The magnetization curve of a spin-½ Heisenberg strip with five sites and six squares per cell

Each cell n ∈ ℤ has spins aₙ, bₙ, cₙ, dₙ and fₙ of length ½ (ħ = 1), and

H = H₀ − h Sᶻ_total, with H₀ = Σₙ [aₙ·bₙ + aₙ·cₙ + bₙ·dₙ + cₙ·dₙ + bₙ·fₙ + cₙ·fₙ + fₙ·bₙ₊₁ + fₙ·cₙ₊₁].

Bound M, the ground state's Sᶻ per cell, for h ≥ 0.

Bounds on energies, M and h are rounded outwards (lower ones down, upper ones up). Widths come from the printed bounds.

Let e(h) be the ground-state energy per cell. At h = 1.2, the translates of

K = a₂·b₂ + a₂·c₂ + b₂·d₂ + c₂·d₂ + b₂·f₂ + c₂·f₂ + f₁·b₂ + f₁·c₂ − 1.2 aᶻ₂ − 1.2 bᶻ₂ − 1.2 cᶻ₂ − 1.2 dᶻ₂ − 0.6 fᶻ₁ − 0.6 fᶻ₂

add up to H. The lowest sectors of K begin at −2.282 for total Sᶻ = −1 (15 states), −3.122 for 0 (20), −3.8015 for 1 (15) and −2.926 for 2 (6). So e(1.2) ≥ −3.802.

Below, L ≤ e comes in the same way from clusters of up to eleven spins, with optimized weights. These are separate certificates, which are not printed, and L(1.2) = −3.513 improves on the bound from K. A matrix-product state with ⟨H₀⟩ ≤ ε and magnetization m (both rounded safely) gives e ≤ U = ε − hm, rounded up. Reversing all spins shows that M ≥ 0 for h > 0. A ground state at h is a trial state at h′, so (h′ − h)M ≤ U(h) − L(h′), and the best h′ on each side gives the last column. A cluster certificate proves M = 2.5 for h > 3.619.

h | ε | m | U | L | proved M
0 | −2.8687 | 0.5 | −2.8687 | −2.913 | within ±0.54
0.3 | −2.8687 | 0.5 | −3.0187 | −3.039 | 0.35 to 0.55
0.6 | −2.8687 | 0.5 | −3.1687 | −3.189 | 0.43 to 0.58
0.9 | −2.8687 | 0.5 | −3.3187 | −3.346 | 0.46 to 0.65
1.2 | −2.8687 | 0.5 | −3.4687 | −3.513 | 0.47 to 0.80
1.5 | −2.479 | 0.7855 | −3.6572 | −3.707 | 0.52 to 1.13
1.8 | −2.052 | 1.0442 | −3.9315 | −3.996 | 0.74 to 1.37
2.1 | −1.5362 | 1.3087 | −4.2844 | −4.341 | 0.96 to 1.63
2.4 | −1.0825 | 1.5131 | −4.7139 | −4.773 | 1.24 to 1.79
2.7 | −0.5398 | 1.7272 | −5.2032 | −5.264 | 1.43 to 1.94
3 | −0.0632 | 1.8945 | −5.7467 | −5.784 | 1.62 to 2.11
3.3 | 0.4988 | 2.0726 | −6.3407 | −6.384 | 1.85 to 2.23
3.6 | 1.6313 | 2.3979 | −7.0011 | −7.0076 | 2.05 to 2.497
3.9 | 2 | 2.5 | −7.75 | −7.75 | 2.5

The trial energy −2.8687 − 0.5h exceeds L(0) by at most 0.0443 and L(1.5) by at most 0.0883, so 0.5 − 0.0443/h ≤ M ≤ 0.5 + 0.0883/(1.5 − h) in between. For 0.3 ≤ h ≤ 0.9, this keeps M within 0.35 to 0.65, where 1/2 is 1/5 of saturation. The trial state at h = 0 has, averaged over n, ⟨aᶻₙ⟩ = 0.342, ⟨bᶻₙ⟩ = −0.263, ⟨cᶻₙ⟩ = −0.263, ⟨dᶻₙ⟩ = 0.342, ⟨fᶻₙ⟩ = 0.343, ⟨aₙ·bₙ⟩ = −0.407, ⟨aₙ·cₙ⟩ = −0.407, ⟨bₙ·dₙ⟩ = −0.407, ⟨cₙ·dₙ⟩ = −0.407, ⟨bₙ·fₙ⟩ = −0.310, ⟨cₙ·fₙ⟩ = −0.310, ⟨fₙ·bₙ₊₁⟩ = −0.310 and ⟨fₙ·cₙ₊₁⟩ = −0.310.

At h = 0.6, the rows 0.3 and 1.2 give (−3.039 + 3.1687)/0.3 ≤ M ≤ (−3.1687 + 3.513)/0.6. That interval depends on the cluster (a run of sites in the order a₁, b₁, c₁, d₁, f₁, a₂, …) as follows.

best of up to three clusters of each length, by the sum of both L | L(0.3) | L(1.2) | M(0.6) | width, as a part of saturation | time
f₁…f₂ | −3.191 | −3.802 | 0 to 1.06 | 42% | 0.05 s
d₁…f₂ | −3.191 | −3.802 | 0 to 1.06 | 42% | 0.1 s
c₁…f₂ | −3.15 | −3.689 | 0.06 to 0.87 | 32% | 0.3 s
b₁…f₂ | −3.094 | −3.534 | 0.24 to 0.61 | 15% | 0.4 s
a₁…f₂ | −3.078 | −3.524 | 0.30 to 0.60 | 12% | 0.7 s
first table (up to 11 spins) | −3.039 | −3.513 | 0.43 to 0.58 | 6.0% | 2 s

The rounded table can't prove an exactly flat plateau, but it limits how wide one can be. A state of magnetization M has ⟨H₀⟩ ≥ L + hM for every row of the first table. To be a ground state it must lie at or below every trial energy, which is possible only between the fields listed here for chosen values of M.

M | ⟨H₀⟩ ≥ | lowest h | highest h
1/2 | −2.889 | 0 | (−2.479 + 2.889)/(0.7855 − 0.5) ≤ 1.44
3/2 | −1.173 | (−1.173 + 2.052)/(1.5 − 1.0442) ≥ 1.92 | (−0.5398 + 1.173)/(1.7272 − 1.5) ≤ 2.79